Frustrating spins 1/2 on a ring of 9 with third-neighbour bonds

All 9 sites have spin s = 1/2. H = Σ J Sᵢ·Sⱼ over 18 bonds:
J = 3 on 1–9, 2–3, 3–4, 5–6, 6–7, 8–9
J = −1 on 1–7, 2–8, 3–6, 3–9, 4–7, 5–8
J = x on 1–2, 1–4, 2–5, 4–5, 6–9, 7–8
As x rises from 0, bound the first point x* at which the ground state's total spin changes.

Bounds are rounded outwards (lower ones down, upper ones up), and the intercepts and slopes of the states' lines are rounded up. Percentages come from the printed bounds.

Write H = A + xB. For x ≤ 0, Lieb–Mattis applies to the sublattices {1,2,4,5,7,8} and {3,6,9}, of spins 6×1/2 = 3 and 3×1/2 = 3/2, so S = 3/2. Let E be the lowest energy with S = 3/2, and F that of the other 4 sectors. Certified diagonalization (<0.1 s) gives, at x = 0:
S | multiplets | energy ≥ | slope ⟨B⟩ ≤
1/2 | 42 | −8.864 | −0.804
3/2 | 48 | −9.704 | 0.892
5/2 | 27 | −5.751 | 1.314
7/2 | 8 | −1.501 | 1.501
9/2 | 1 | 2.999 | 1.501

Split B into solvable pieces, with S(…) summing spins:
  S(1,5)·S(2,4) ≥ −1×(1 + 1) = −2
  S₆·S₉ ≥ −(1/2)×(1/2 + 1) = −0.75
  S₇·S₈ ≥ −(1/2)×(1/2 + 1) = −0.75
So B ≥ −2 − 0.75 − 0.75 = −3.5. By Weyl, F ≥ −8.864 − 3.5x while E's state at x = 0 gives E ≤ −9.703 + 0.892x, so x* ≥ 0.839/4.392 ≥ 0.191.

E and F are concave, so they lie above their chords and below their states' lines ⟨A⟩ + x⟨B⟩. The spin holds while one of E's lines is under F's chords, and has changed once one of F's lines is under E's chords. A coarse scan first finds the spin changed at x = 0.5, so start there.
x = 0.5: E ≥ −9.302 with line −9.654 + 0.705x, and F ≥ −9.325 (S = 1/2) with line −8.804 − 1.039x.
  −9.654 + 0.705x minus F's chord is −0.79 at 0 and 0.0235 at 0.5, so x* ≥ 0.5×0.79/0.8135 ≥ 0.4855.
  −8.804 − 1.039x minus E's chord is 0.9 at 0 and −0.0215 at 0.5, so x* ≤ 0.5×0.9/0.9215 ≤ 0.4884.
x = 0.487: E ≥ −9.3112 with line −9.6569 + 0.7101x, and F ≥ −9.3109 (S = 1/2) with line −8.8078 − 1.0329x.
  [0, 0.487] is safe: at worst, at 0.487, −9.3110 < −9.3109.
  −9.6569 + 0.7101x minus F's chord is −0.0001813 at 0.487 and 0.02315 at 0.5, so x* ≥ 0.487 + 0.013×0.0001813/0.0233313 ≥ 0.4871.
  −8.8078 − 1.0329x minus E's chord is 0.0003777 at 0.487 and −0.02225 at 0.5, so x* ≤ 0.487 + 0.013×0.0003777/0.0226277 ≤ 0.4873.

So 0.4871 ≤ x* ≤ 0.4873. The width is 0.041% of the lower end, and Weyl's bound reached 39% of that end. To first order in x, S = 1/2 would cross at (−8.864 + 9.704)/(0.892 + 0.804) ≈ 0.495. Classical spins start to cant near 0.591. Further diagonalization finds a ground state with S = 1/2 at x = 0.489, 0.5, 1, 1.5, 2, 3, 5 and 10.